Quantum energy of scalar vibrations on the sodalite net with two types of bond at T = 1/4

The infinite sodalite net has sites A to F in each cell (r₁,r₂,r₃). With a bare letter meaning cell 0, the bonds of type 1 are the translates of A–D(1,0,0), A–E(0,0,−1), B–D, B–F(0,0,−1), C–E and C–F(1,0,0); those of type 2 are the translates of A–B, A–C, B–C(0,1,0), D–E(0,1,0), D–F and E–F. Each site has one displacement u, with mass 2 on A and 1 on B, C, D, E, F. Bonds have energy ½κ(u − u′)², with κ = 1 on type 1 and 2 on type 2. With ħ and Boltzmann's constant 1, bound W, the excess of the quantum over the classical mean energy per mode.

Bounds are rounded outwards (lower ones down, upper ones up), and the gaps between them come from the printed numbers.

W is the mean of g = T(y coth y − 1), y = 2√x, over the eigenvalues x = ω² of D, the matrix of force constants with each row divided by the mass of its site. As a sum of 2Tx/(x + ν²) over Matsubara frequencies ν, g(x) has derivatives of alternating sign. The largest absolute row sum of D is 12, so x ≤ 12.

Site A has two springs of 2 to mass 1 and two springs of 1 to mass 1, so Dᵢᵢ = 3 and (D²)ᵢᵢ = 3² + 2×2 + 2×1/2 = 14.
Each of the two sites B and C has one spring of 2 to mass 2, one spring of 2 to mass 1 and two springs of 1 to mass 1, so Dᵢᵢ = 6 and (D²)ᵢᵢ = 6² + 2 + 4 + 2×1 = 44.
Each of the two sites D and E has two springs of 2 to mass 1, one spring of 1 to mass 2 and one spring of 1 to mass 1, so Dᵢᵢ = 6 and (D²)ᵢᵢ = 6² + 2×4 + 1/2 + 1 = 91/2.
Site F has two springs of 2 to mass 1 and two springs of 1 to mass 1, so Dᵢᵢ = 6 and (D²)ᵢᵢ = 6² + 2×4 + 2×1 = 46.

For k = 0, 1, …, the moments mₖ = ⟨xᵏ⟩ begin 1, 11/2, 239/6, 327, 17239/6, 26333, 745183/3, 4785407/2. The means of (12 − x)xᵏ begin 13/2, 157/6, 151, 6305/6, 8145, 202805/3.

A Gauss, Radau or Lobatto rule replaces the spectrum by a few weighted nodes with the same moments up to order K, fixing none, one or both ends of x's range as nodes. The others are the roots of a polynomial that is orthogonal under the weight which vanishes at those ends. The rule integrates a Hermite interpolant of g, whose remainder has one sign, so rules with a node at 0 give lower bounds and the others upper bounds.
K = 1: Lobatto gives (13/24) g(0) + (11/24) g(12), so W ≥ 0.679.
   Gauss gives g(11/2), so W ≤ 0.923.
K = 2: Radau gives (115/478) g(0) + (363/478) g(239/33), so W ≥ 0.832.
   Radau gives (507/622) g(157/39) + (115/622) g(12) ≈ 0.6145 + 0.2740, so W ≤ 0.889.
K = 3: Lobatto gives 0.1638 g(0) + 0.7279 g(906/157) + 0.10829 g(12) ≈ 0 + 0.692 + 0.160, so W ≥ 0.852.
   Gauss, from the roots of 69x² − 777x + 1525, gives 0.5210 g(2.532) + 0.4790 g(8.729) ≈ 0.286 + 0.588, so W ≤ 0.874.
K = 4: Radau, from the roots of 7625x² − 99969x + 270677, gives 0.0907970 g(0) + 0.538757 g(3.8215) + 0.370446 g(9.2892) ≈ 0 + 0.3923 + 0.4719, so W ≥ 0.8642.
   Radau, from the roots of 10685x² − 103653x + 169049, gives 0.42473 g(2.0746) + 0.522285 g(7.6262) + 0.0529837 g(12) ≈ 0.20163 + 0.59061 + 0.07852, so W ≤ 0.8708.
K = 5: Lobatto, from the roots of 169049x² − 1960260x + 4523195, gives 0.06695 g(0) + 0.4714 g(3.179) + 0.4293 g(8.417) + 0.03233 g(12) ≈ 0 + 0.3031 + 0.5154 + 0.0479, so W ≥ 0.8664.
   Gauss, from the roots of 147460x³ − 2496045x² + 11571601x − 12437433, gives 0.29841 g(1.5396) + 0.43585 g(5.5936) + 0.26574 g(9.7937) ≈ 0.11314 + 0.40653 + 0.34938, so W ≤ 0.8691.
K = 6: Radau, from the roots of 4145811x³ − 78446497x² + 433767330x − 643272745, gives 0.04144 g(0) + 0.36145 g(2.3752) + 0.38306 g(6.5065) + 0.21405 g(10.040) ≈ 0 + 0.18934 + 0.39282 + 0.28561, so W ≥ 0.86777.
   Radau, from the roots of 7267393x³ − 111424895x² + 457862950x − 429601055, gives 0.248936 g(1.3332) + 0.407281 g(4.842) + 0.326886 g(9.157) + 0.0168974 g(12) ≈ 0.08435 + 0.34642 + 0.41287 + 0.02504, so W ≤ 0.86868.

Gaps are relative to the last row's midpoint, W ≈ 0.868, and some odd K are skipped.
K | W ≥ | W ≤ | gap/W
6 | 0.86777 | 0.86868 | 0.10%
7 | 0.86805 | 0.86844 | 0.045%
8 | 0.86823 | 0.86838 | 0.017%
10 | 0.868302 | 0.868324 | 0.0025%
12 | 0.8683124 | 0.8683159 | 0.00040%
14 | 0.86831384 | 0.86831440 | 6.5×10⁻⁵%
These rules and 16 exact moments took 0.3 s. The Wigner–Kirkwood series begins 11/6 − 478/135 + 3488/315 − 551648/14175 ≈ −29.55, with growing terms. At K = 8, knowing only x ≤ 24 gives W ≤ 0.86841, and having no ceiling W ≤ 0.86844, which multiply the gap by 1.2 and 1.4.

The derivatives of √x and ln x alternate too, so the K = 14 rules put the zero-point energy per mode at 1.11367 ≤ ⟨ω⟩/2 ≤ 1.11433. For the classical free energy T⟨ln(ω/T)⟩ they give only the upper bound 0.5298, since the lower rule has a node at ω = 0.